Closed-walk bounds for the Γ-matrix Kitaev model on a four-coordinated trigonal net, K = (1, 1)

Spins 3/2, each with five anticommuting Hermitian matrices Γ that square to 1, sit on an infinite four-coordinated trigonal net. Its 3D cell has six sites (A1 to A6), and A4(1,0,0) is A4 shifted by (1,0,0) cells. Each cell's twelve bonds form two symmetry classes:
class 1, K₁ = 1: A1–A5, A1–A6, A2–A3, A2–A4(1,0,0), A3–A4, A5–A6(−1,0,0) (making chains)
class 2, K₂ = 1: A1–A2, A1–A2(0,0,1), A3–A6(0,−1,0), A3–A6(−1,0,−1), A4–A5, A4–A5(0,−1,0) (making chains)
A site uses a different Γ for each of its bonds in H = Σ K ΓᵢΓⱼ. Bound the ground-state energy per site, e, without assuming a flux sector.

Bounds are rounded outwards (lower ones down, upper ones up), and any percentage after “over” down. Gaps come from the printed bounds.

Kitaev's mapping turns H into free Majorana fermions with conserved bond signs uᵢⱼ = −uⱼᵢ = ±1. For the best signs, e = −⟨|ε|⟩/2, averaged over the eigenvalues ε of Mᵢⱼ = iKuᵢⱼ. Row sums show |ε| ≤ 4. The moments μₙ = ⟨εⁿ⟩ count closed walks, and odd loops cancel against their reverses. Let w₁, w₂, w₃, w₄, w₅, w₆, w₇ be the mean product of iu around these loops, from −1 (π flux) to 1:
w₁: A1–A2–A3–A4–A5–A4(0,1,0)–A3(0,1,0)–A6, twelve octagons a cell
w₂: A1–A5–A4–A3–A2–A4(1,0,0)–A5(1,0,0)–A6, six octagons a cell
w₃: A1–A2–A4(1,0,0)–A5(1,−1,0)–A6(0,−1,0)–A3–A4–A5, six octagons a cell
w₄: A1–A5–A4(0,1,0)–A5(0,1,0)–A1(0,1,0)–A2(0,1,1)–A3(0,1,1)–A6(0,0,1)–A1(0,0,1)–A2(0,0,1), twelve decagons a cell
w₅: A2–A3–A4–A5–A4(0,1,0)–A3(0,1,0)–A2(0,1,0)–A4(1,1,0)–A5(1,0,0)–A4(1,0,0), six decagons a cell
w₆: A1–A6–A3(0,1,0)–A2(0,1,0)–A1(0,1,0)–A2(0,1,1)–A3(0,1,1)–A6(0,0,1)–A1(0,0,1)–A2(0,0,1), six decagons a cell
w₇: A3–A4–A5–A4(0,1,0)–A3(0,1,0)–A6–A5(1,0,0)–A4(1,0,0)–A5(1,−1,0)–A6(0,−1,0), six decagons a cell
With ΣK² = 4 at A1,
  μ₂ = 4
  μ₄ = 28
  μ₆ = 232
  μ₈ = 2092 + 32w₁ + 16w₂ + 16w₃
  μ₁₀ = 19854 + 920w₁ + 460w₂ + 460w₃ + 40w₄ + 20w₅ + 20w₆ + 20w₇
  μ₁₂ = 194992 + 17568w₁ + 8784w₂ + 8784w₃ + 1440w₄ + 720w₅ + 720w₆ + 720w₇ + 1088v
where −1 ≤ v ≤ 1 averages the 272 further loops a cell that 12 steps can trace.

Cauchy–Schwarz gives e ≥ −√μ₂/2 ≥ −1.0000. An even polynomial that touches t = |ε| from above at 1 and 3 uses more:
  171 + 235t² − 23t⁴ + t⁶ − 384t = (t − 1)²(t − 3)²(19 + 8t + t²) ≥ 0.
Averaging gives 384⟨|ε|⟩ ≤ 699 for any flux. So e ≥ −233/256 > −0.9102.

For a trial sector, take u = 1 along each bond as listed, but −1 on A5–A6(−1,0,0), A1–A2 and A4–A5(0,−1,0), repeated in every cell. Then w₁ = −1/3, w₂ = −1, w₃ = −1/3, w₄ = −1/3, w₅ = 1, w₆ = 1 and w₇ = 1, and this sector has μ₄ = 28 and μ₆ = 232. Hölder's inequality gives e ≤ −√(μ₂³/μ₄)/2 ≤ −0.7559, and polynomials under |ε| of degree 8, 12 and 32 give −0.8388, −0.8613 and −0.8840. An uncertified band sum is −0.8859.

Any even polynomial above |ε| on [0, 4] bounds e from below once every loop is given its worst flux. A linear program picks one of each degree, and Sturm's theorem checks it. An entry keeps the bound of an earlier polynomial, of the same or a lower degree, where that is higher. The last two columns describe the uncertified optimum, and like the gap they use the loop relations.
degree | loop types | e ≥ | with loop relations | relative gap to −0.8840 | touches at t | w₁, w₂, w₃, w₄
2 | 0 | −1.0000 | −1.0000 | 13% | 2.0 | –
4 | 0 | −0.9533 | −0.9533 | 7.8% | 1.7, 4.0 | –
6 | 0 | −0.9071 | −0.9071 | 2.6% | 1.2, 2.9 | –
8 | 3 | −0.9045 | −0.9024 | 2.1% | 1.1, 2.8, 4.0 | −0.33, −1, −0.33
10 | 7 | −0.8983 | −0.8943 | 1.2% | 0.9, 2.2, 3.1 | −0.33, −1, −0.33, 0.33
12 | 34 | −0.8983 | −0.8924 | 0.95% | 0.9, 2.1, 3.1, 4.0 | −0.33, −1, −0.33, 0.33
14 | 187 | −0.8983 | −0.8904 | 0.72% | 0.8, 2.0, 2.8, 3.2 | −0.33, −0.43, −0.33, 0.33
Two loops of type 1 merge into one of type 3, whose sign is their product. That relation requires −2w₁ − w₃ ≤ 1. Without the relations, the optimum at degree 8 has w₁ = −1 and w₃ = −1, which makes the left side 3.

The best lower bound is the table's entry for degree 14 with loop relations, from a separate polynomial that isn't printed. So −0.8904 ≤ e ≤ −0.8840. At degree 14 with the loop relations, w₁ ≥ 0.55 would force e ≥ −0.8839, so over 22% of those octagons have π flux. The 0.0064 between the bounds is too wide for this energy argument to fix the sign of w₁, w₂ or w₃. Only w₁, w₂ and w₃ were tested in this way.